Exact dimer ground states of a spin-½ chain with two dimers per cell

Each cell n ∈ ℤ has spins aₙ, bₙ, cₙ and dₙ of length ½ (ħ = 1), in that order. With Tₙ = aₙ + bₙ and Uₙ = cₙ + dₙ,

H = D + λV, D = Σₙ [0.5 Tₙ² + Uₙ²], V = Σₙ [cₙ·Tₙ + dₙ·Tₙ + 2 aₙ·Uₙ + aₙ₊₁·Uₙ].

Singlets on these dimers have energy 0. Bracket the range −λ₋ ≤ λ ≤ λ₊ in which no state is lower.

Bounds are rounded outwards (lower ones down, upper ones up). Percentages come from the printed bounds.

If C is a spin, or a sum of spins, outside a dimer of total spin T, and has length at most ℓ, then −r T²/2 ≤ C·T ≤ ℓ T²/2, with r = 1 for ℓ = ½ and ℓ + 1 otherwise, the triplet being the worst case. H ≥ 0 as long as each dimer's term in D pays for its terms in λV.

For λ > 0, the terms of V, grouped by dimer, obey (cₙ + dₙ)·Tₙ ≥ −2 Tₙ²/2 and (aₙ + aₙ₊₁)·Uₙ + aₙ·Uₙ ≥ −(2 + 1) Uₙ²/2, so λ₊ ≥ 1/2. H is also the sum of the translates of

0.5 T₂² + 0.05 U₁² + 0.95 U₂² + λ[c₂·T₂ + d₂·T₂ + 2 a₂·U₂ + 0.56 a₂·U₁ + 0.44 a₃·U₂],

which on c₁…a₃ first turns negative at |λ| = 0.7077 for total spin ½, 0.7293 for 3/2 and 1.0079 for 5/2 (and no sooner for any other), so λ₊ ≥ 0.707.

Any state with ⟨λV⟩ < 0 wins once |λ| > ⟨D⟩/|⟨V⟩|. Trial states that gained little or nothing are left out. As a product state that repeats every cell, couple a₁ with c₁ to a singlet, so that ⟨a₁·c₁⟩ = −3/4; likewise b₁ with d₁. Per cell this has ⟨D⟩ = 9/4 and ⟨V⟩ = −3, so λ₊ ≤ 3/4. The best state of a finite run, with singlets elsewhere, gives λ₊ ≤ 0.7140 on a₁…b₂ (total spin 0). The shares printed above for c₁…a₃ are rounded, so its optimized bound below is higher. Sharing each term among its copies in a cluster, equally or optimally, gives these lower bounds on λ₊:

best cluster tried of each length | equal shares | optimized | short of 0.714 by | time
a₁…a₂ | 0.666 | 0.666 | 6.7% | 0.03 s
c₁…d₂ | 0.4999 | 0.685 | 4.1% | 0.03 s
c₁…a₃ | 0.4779 | 0.7104 | 0.50% | 0.04 s
b₁…a₃ | 0.4779 | 0.7104 | 0.50% | 0.05 s
a₁…a₃ | 0.666 | 0.7134 | 0.084% | 0.1 s
d₁…a₄ | 0.666 | 0.7134 | 0.084% | 0.2 s
c₁…a₄ | 0.546 | 0.7135 | 0.070% | 0.9 s
b₁…a₄ | 0.546 | 0.7135 | 0.070% | 4 s

So 0.7135 ≤ λ₊ ≤ 0.714. The lower bound comes from the row c₁…a₄, and the upper from the finite run a₁…b₂, by separate certificates that are not printed.

For λ < 0, the terms of −V, grouped by dimer, obey −(cₙ + dₙ)·Tₙ ≥ −Tₙ²/2 and −(aₙ + aₙ₊₁)·Uₙ − aₙ·Uₙ ≥ −(1 + 1/2) Uₙ²/2, so λ₋ ≥ 1. H is also the sum of the translates of

0.5 T₁² + U₁² + λ[c₁·T₁ + d₁·T₁ + 2 a₁·U₁ + a₂·U₁],

which on a₁…a₂ first turns negative at |λ| = 1.6907 for total spin 3/2 and 1.2000 for 5/2 (and no sooner for any other), so λ₋ ≥ 1.2.

As a product state that repeats every cell, point a₁, b₁, c₁, d₁ up. Per cell this has ⟨D⟩ = 3 and ⟨V⟩ = 5/2, so λ₋ ≤ 6/5. So λ₋ = 6/5 exactly.